A particle in a convex quadrilateral

The vertices are A(0, 0), B(2, 0), C(4, 3) and D(1, 3). Bound the lowest eigenvalue λ of the continuum −∇² with hard walls.

Bounds are rounded outwards (lower ones down, upper ones up), and mean energies are rounded up. Gaps and errors come from the printed bounds.

Each side has a linear function d that vanishes on it, and a point's distance from it is d/|∇d|.

side | function | length | value at (3/2, 3/2) | length/distance
AB | d₁ = y | 2 | 3/2 | 4/3
BC | d₂ = 2y + 6 − 3x | √13 | 9/2 | 26/9
CD | d₃ = 3 − y | 3 | 3/2 | 2
DA | d₄ = 3x − y | √10 | 3 | 10/3

The area is S = 7.5, the perimeter P = 11.768, and the last column adds up to Q = 9.5556. As d₂ + d₃ + d₄ = 9, the inradius is R ≤ 9/(√13 + 1 + √10) ≤ 1.159. With j = 2.4048255… the first zero of J₀, the classical inequalities for convex regions give:

name | inequality | bound
Hersch | λ ≥ (π/2R)² | 1.836
Makai | λ ≥ (πP/4S)² | 1.518
Faber–Krahn | λ ≥ πj²/S | 2.422
Pólya–Szegő | λ ≤ j²Q/2S | 3.685
Pólya | λ ≤ (πP/2S)² | 6.075

Next, |∇ψ|² = (1/10)(∂xψ + 3∂yψ)² + (1/10)(3∂xψ − ∂yψ)². The longest chords in these directions are 1×(1, 3) (between D and A) and (9/11)×(3, −1) (between D and (38/11, 24/11)). On a chord t×v, the squared derivative along v costs at least π²/t², so λ ≥ π²(1/10 + 121/810) ≥ 2.461.

Barta's bound is the infimum of −∇²φ/φ for a positive φ. With φ = d₁^0.4 d₂^0.8 d₃^0.7 d₄^0.8 that ratio is

0.24/d₁² + 2.08/d₂² + 0.21/d₃² + 1.6/d₄² − 1.28/(d₁d₂) + 0.56/(d₁d₃) + 0.64/(d₁d₄) + 2.24/(d₂d₃) + 14.08/(d₂d₄) − 1.12/(d₃d₄).

Exact Bernstein coefficients on 16 triangles show it to be at least 1.75. At (1.7, 1.7), where d = (1.7, 4.3, 1.3, 3.4), it is 1.758. This bound is below Faber–Krahn's.

Crouzeix–Raviart elements prove λ₂ ≥ 5.73, so Temple's bound is mean − variance/(5.73 − mean). The trial states are d₁d₂d₃d₄ times a polynomial. The mean energy and variance below belong to the polynomial that is best for Temple, and Rayleigh's upper bound has its own.

degree | terms | mean | variance | Temple | Rayleigh | gap/Rayleigh | time
0 | 1 | 3.1874 | 3.541 | 1.794 | 3.1874 | 44% | 4 ms
1 | 3 | 3.105 | 2.376 | 2.199 | 3.101 | 29% | 7 ms
2 | 6 | 3.008 | 0.456 | 2.840 | 2.982 | 4.8% | 9 ms
4 | 15 | 3.132 | 0.546 | 2.921 | 2.970 | 1.6% | 10 ms
6 | 28 | 3.233 | 0.722 | 2.943 | 2.969 | 0.88% | 20 ms
8 | 45 | 3.1942 | 0.620 | 2.949 | 2.96862 | 0.66% | 30 ms

Lehmann–Goerisch with 451 quintic finite-element functions gives 2.968463 ≤ λ ≤ 2.968465. Measured from the latter, Temple's error at degree 8 is about 130 times Rayleigh's. At B, with 123.7°, ψ grows as r^1.46, but these polynomials as r².